Ground-state bootstrap of two coupled Kerr oscillators with one-photon driving

Bosonic modes a and b have, with no cut-off on the number of quanta,
  H = a†²a² + 2a†a − 0.5(a† + a) + b†²b² + 2b†b − 0.5(b† + b) + 0.5(a†b + b†a) + 0.5(a†b† + ab).
Bound its lowest eigenvalue E₀ on both sides.

Bounds, including derived ones, are rounded outwards (lower ones down, upper ones up). Widths and growth factors come from the printed numbers, and keep two significant digits.

Means are taken in a ground state, averaged over (a, b) → (b, a) and complex conjugation, so they are real. The equations of motion are
  [a, H] = 2a†a² + 2a + 0.5b† + 0.5b − 0.5
  [b, H] = 2b†b² + 0.5a† + 0.5a + 2b − 0.5
Stationarity, ⟨[O, H]⟩ = 0, gives
  O = a: 2⟨a†a²⟩ + 2⟨a⟩ + ⟨b⟩ − 0.5 = 0
  O = a²: 4⟨a†a³⟩ + 6⟨a²⟩ + ⟨ab⟩ + ⟨b†a⟩ − ⟨a⟩ = 0
  O = ab: 2⟨a†a²b⟩ + 2⟨b†ab²⟩ + 0.5⟨a²⟩ + 0.5⟨a†a⟩ + 4⟨ab⟩ + 0.5⟨b²⟩ + 0.5⟨b†b⟩ − 0.5⟨a⟩ − 0.5⟨b⟩ + 0.5 = 0
  O = b: 2⟨b†b²⟩ + ⟨a⟩ + 2⟨b⟩ − 0.5 = 0
No operator lowers the ground energy, so ⟨O†[H, O]⟩ ≥ 0:
  O = a: −2⟨a†²a²⟩ − 2⟨a†a⟩ − 0.5⟨ab⟩ − 0.5⟨b†a⟩ + 0.5⟨a⟩ ≥ 0
  O = a†: 2⟨a†²a²⟩ + 6⟨a†a⟩ + 0.5⟨ab⟩ + 0.5⟨b†a⟩ − 0.5⟨a⟩ + 2 ≥ 0
  O = a†a: −0.5⟨ab⟩ − 0.5⟨b†a⟩ + 0.5⟨a⟩ ≥ 0
  O = a†b: 2⟨a†²b†a²b⟩ − 2⟨a†b†²ab²⟩ − 0.5⟨a†a²b⟩ − 0.5⟨a†b†a²⟩ + 4⟨a†b†ab⟩ + 0.5⟨b†ab²⟩ + 0.5⟨b†²ab⟩ − 2⟨b†²b²⟩ + 0.5⟨a†ab⟩ − 0.5⟨b†ab⟩ − ⟨ab⟩ − 0.5⟨b†a⟩ + 0.5⟨b⟩ ≥ 0

For a short certificate, H equals −0.23 + v†Gv, where the positive pivots of G's Gaussian elimination show that it is a sum of squares:
  v = (ab, b†b, a†a, b, a, b†, a†, 1), G = [1.981, 0, 0, −0.1042, −0.1042, 0, 0, 0.2439; 0, 1, −0.9905, 0.2033, −0.1068, −0.2033, 0.211, −0.0168; 0, −0.9905, 1, −0.1068, 0.2033, 0.211, −0.2033, −0.0168; −0.1042, 0.2033, −0.1068, 0.97973, 0.5428, 0, 0.1281, −0.2745; −0.1042, −0.1068, 0.2033, 0.5428, 0.97973, 0.128, 0, −0.2745; 0, −0.2033, 0.211, 0, 0.128, 0.05387, −0.0428, −0.0222; 0, 0.211, −0.2033, 0.1281, 0, −0.0428, 0.05387, −0.0222; 0.2439, −0.0168, −0.0168, −0.2745, −0.2745, −0.0222, −0.0222, 0.12226], pivots ≈ 2.0, 1.0, 0.019, 0.46, 0.45, 1.2×10⁻⁴, 7.6×10⁻⁵, 0.0016
So E₀ ≥ −0.23.

By themselves, squares O†O with O above degree 2 add nothing, since their leading terms can't cancel. They count in the rows that impose both ⟨O†O⟩ ≥ 0 and ⟨O†[H, O]⟩ ≥ 0. The table has the least and greatest ⟨H⟩ that the constraints allow, for all O up to a degree, from exactly checked semidefinite duals. The width between them is relative to 0.0610, the best upper bound's gain over the best coherent state, whose energy is about −0.1652.

constraints | free moments | lower | upper | width | seconds
squares only | 21 | −0.226296 | none | — | 0.04
both, degree 2 | 29 | −0.226296 | −0.2249 | 0.023 | 0.1
both, degree 3 | 66 | −0.2262133183 | −0.226213251 | 1.1×10⁻⁶ | 0.7

A trial state with 30 oscillator states a mode gives E₀ ≤ −0.2262133166. With constraints left out at degree 3, and a looser tolerance that alone can cost up to 7×10⁻¹⁰, each bound's distance from the opposite end of the best interval, [−0.2262133183, −0.2262133166], grows by the factor in brackets:

restriction | lower | upper
O above degree 2 only annihilates | −0.226231 (×10000) | −0.22610 (×1700)
O above degree 2 has at most one creation operator | −0.226213343 (×16) | −0.226197 (×240)
no O above degree 2 mixes modes | −0.22621392 (×350) | −0.226179 (×510)
⟨O†[H, O]⟩ ≥ 0 only to degree 2, stationarity kept | −0.2262133225 (×3.5) | −0.2262055 (×120)
⟨O†O⟩ only to degree 2 | −0.226243 (×17000) | −0.226202 (×170)

With ⟨H⟩ at most the trial state's energy, the constraints bound other means, beside uncertified values.

mean of | certified at degree 3 | an optimum with squares only
a†a | [0.04103, 0.04104] | 0.041
a†²a² | [0.002667, 0.002670] | 0.0027
a† + a | [0.31995, 0.31997] | 0.32
a†² + a² | [0.07559, 0.07560] | 0.076
a†b + b†a | [0.04536, 0.04537] | 0.045
a†b† + ab | [−0.19683, −0.19682] | −0.20
a†b†ab | [0.009925, 0.009927] | 0.010

The best coherent state, rounded to a = 0.2 and b = 0.2, gives E₀ ≤ −0.1568. On the Fock states |0, 0⟩, |0, 1⟩, |1, 0⟩, |1, 1⟩, |2, 0⟩,
  H = [0, −0.5, −0.5, 0.5, 0; −0.5, 2, 0.5, −0.5, 0; −0.5, 0.5, 2, −0.5, −0.5√2; 0.5, −0.5, −0.5, 4, 0.5√2; 0, 0, −0.5√2, 0.5√2, 6],
and the vector (1, 0.17, 0.18, −0.08, 0.03) gives E₀ ≤ −0.214. The ratio ⟨a†²a²⟩/⟨a†a⟩² is in [1.5834, 1.5861], so the quanta are bunched. The covariance of a†a and b†b is positive, in [0.008240, 0.008244].